Casimir inequalities for the spin-(1, ½) Heisenberg two-leg ladder

Each cell n ∈ ℤ has spins aₙ and bₙ of lengths 1 and ½ (ħ = 1), and

H = Σₙ [4 (aₙ·aₙ₊₁ + bₙ·bₙ₊₁) + 3 aₙ·bₙ].

Bound the ground-state energy per cell, e, in exact rationals by adding angular momenta.

Bounds and percentage ranges are rounded outwards (lower ends down, upper ends up). The gap and percentages come from the printed bounds.

Averaged over n, let x = ⟨aₙ·aₙ₊₁⟩, y = ⟨bₙ·bₙ₊₁⟩ and z = ⟨aₙ·bₙ⟩, so that e = 4x + 4y + 3z. A block here is two groups of spins, with one coupling inside each and one between them. The pairs in a group of total length A add up to [A(A + 1) − Σs(s + 1)]/2, and groups of lengths A ≥ B have a scalar product in [−B(A + 1), AB]. A block's lowest level is a linear inequality on the means, and a linear program combines these.

Single bonds give x ≥ −2, y ≥ −3/4 and z ≥ −1, so e ≥ −8 − 3 − 3 = −14.

Blocks of three spins:
- a₂·(a₁ + a₃) ≥ −1×(2 + 1), so x ≥ −3/2 (the last optimum had −2).
- b₂·(b₁ + b₃) ≥ −½×(1 + 1), so y ≥ −1/2 (was −3/4).
- b₂·(b₁ + a₂) ≥ −½×(3/2 + 1), so y + z ≥ −5/4 (was −7/4).
Then e = 4x + y + 3(y + z) ≥ −6 − 1/2 − 15/4 = −41/4 = −10.25. An optimal point is x = −3/2, y = −1/2, z = −3/4.

Blocks of four spins:
- a₂·(a₁ + b₂ + a₃) ≥ −1×(5/2 + 1), so 2x + z ≥ −7/2 (was −15/4).
- b₂·(b₁ + a₂ + b₃) ≥ −½×(2 + 1), so 2y + z ≥ −3/2 (was −7/4).
Then e = 2x + (2x + z) + 2(2y + z) ≥ −3 − 7/2 − 3 = −19/2 = −9.5. An optimal point is x = −3/2, y = −1/2, z = −1/2. Such blocks of five or six gain nothing in x, y and z alone.

All two-group blocks of up to six among seven consecutive spins (ordered a₁, b₁, a₂, …), with 10 unknowns, stay at −19/2.

From above, take products of blocks in which two groups at full length are coupled to their least total spin. The projection theorem gives the moments, and a bond between blocks has their product. Periods of 1, 2, 3 and 4 cells were searched.
- Single spins, repeated every two cells: point a₁, b₂ up and b₁, a₂ down. Then x = −1, y = −1/4 and z = −1/2, so e ≤ −13/2 = −6.5.
- Pairs: nothing lower was found.
- Up to five spins, repeated every four cells: couple b₁ + a₂ + b₃ (spin 2) with b₂ to total spin 3/2, pointing down, so that, for example, ⟨a₂·b₂⟩ = −3/4, ⟨b₁·b₂⟩ = −3/8, ⟨aᶻ₂⟩ = −9/10, ⟨bᶻ₁⟩ = −9/20 and ⟨bᶻ₂⟩ = 3/10; couple a₃ + b₄ + a₅ (spin 5/2) with a₄ to total spin 3/2, pointing up, so that, for example, ⟨a₄·b₄⟩ = −7/10, ⟨a₃·a₄⟩ = −7/5, ⟨bᶻ₄⟩ = 21/50, ⟨aᶻ₃⟩ = 21/25 and ⟨aᶻ₄⟩ = −3/5. Then x = (−2×189/250 − 2×7/5)/4 = −539/500, y = (−2×3/8 − 2×189/1000)/4 = −141/500 and z = (−2×189/500 − 3/4 − 7/10)/4 = −1103/2000, so e ≤ −14189/2000 = −7.0945.

Numerically, weighted clusters of 10 spins certify e ≥ −8.835 (0.9 s for the best cluster tried), and a matrix-product state of bond dimension 32 certifies e ≤ −8.613 (1 s). The gap between the rational bounds −19/2 and −14189/2000 is 2.41, about 28% of |e| ≈ 8.613. By the numerical bounds, the rational lower bound's own error is 27 to 37% of that gap.

The matrix-product state has x = −1.3085, y = −0.3707 and z = −0.6324 (uncertified). Its excess over −19/2 is the sum of each inequality's slack times its multiplier:

inequality | slack | multiplier | product
x ≥ −3/2 | 0.1915 | 2 | 0.3830
2x + z ≥ −7/2 | 0.2506 | 1 | 0.2506
2y + z ≥ −3/2 | 0.1262 | 2 | 0.2524

These products, from the rounded means, add up to 0.8860.

With coupling J on the z bonds, e = 4x + 4y + Jz. The inequalities above give:

J | optimal x, y, z | e ≥
0 to 4 | −3/2, −1/2, −1/2 | −8 − (1/2)J
4 to 16 | −5/4, −1/4, −1 | −6 − J